Intensity-dependent Rabi model: can a converged truncation be trusted?

A doublet (σz = ±1, σ₊ = σ₋† = |↑⟩⟨↓|) couples to an untruncated oscillator a. In units of a's quantum,
H = a†a + 10σz + 0.55(a√(a†a) + √(a†a)a†)(σ₊ + σ₋).
Among the states that H connects to |0,↓⟩ (no quanta), the lowest level seems to settle when a few are kept. Is that plateau the sector's ground energy?

Bounds are rounded outwards (lower ones down, upper ones up).

a√(a†a)σ₊ annihilates |0,↓⟩, and √(a†a)a†σ₊ and √(a†a)a†σ₋ alternately generate |0,↓⟩, |1,↑⟩, |2,↓⟩, |3,↑⟩, |4,↓⟩, …. In this chain d(n) = ⟨n|H|n⟩ and β(n) = ⟨n−1|H|n⟩², counting sites from 0.
|2j,↓⟩: d(2j) = 2j − 10, β(2j) = 0.3025(2j)².
|2j+1,↑⟩: d(2j+1) = (2j+1) + 10 = 2j + 11, β(2j+1) = 0.3025(2j+1)².
Thus d = −10, 11, −8, 13, −6, 15, −4, 17, … and β = 0, 0.3025, 1.21, 2.7225, 4.84, 7.5625, 10.89, 14.8225, ….

Cut after sites 1, 2, 3, 4, 6 and 8, the chain gives the upper bounds −10.01439489, −10.01481806, −10.01484528, −10.01484688, −10.01484703 and −10.01484704.

Further along, a flat wave of alternating sign has about this energy:
n | (d(n) + d(n+1))/2 | β(n+1) | β(n+2) | mean d minus both √β
2 | 2.5 | 2.7225 | 4.84 | −1.35
4 | 4.5 | 7.5625 | 10.89 | −1.55
10 | 10.5 | 36.6025 | 43.56 | −2.15
20 | 20.5 | 133.4025 | 146.41 | −3.15
40 | 40.5 | 508.5025 | 533.61 | −5.15
100 | 100.5 | 3085.8025 | 3147.21 | −11.2
200 | 200.5 | 12221.3025 | 12343.21 | −21.2
400 | 400.5 | 48642.3025 | 48885.21 | −41.2
1000 | 1000.5 | 303105.3025 | 303711.21 | −101

Far out, d grows as 2j and √β as 1.1j. Put the amplitudes 1, −1, … on the 20 sites from n = 2j, which have 19 links between them. The energy is (Σd − 2Σ√β)/20:
j | Σd | Σ√β ≥ | energy ≤
20 | 990 | 522.5 | −2.7
100 | 4190 | 2194.5 | −9.9
200 | 8190 | 4284.5 | −18.9
400 | 16190 | 8464.5 | −36.9
2000 | 80190 | 41904.5 | −180.9
Its leading term is (2 − 38·1.1/20)j ≈ −0.0900j, which tends to −∞. So H has no lower bound in this sector, and −10.01484704 is not a ground-state energy.

Longer cuts give −10.01484704 after site 90, −13.82 after site 150 and −28 after site 300.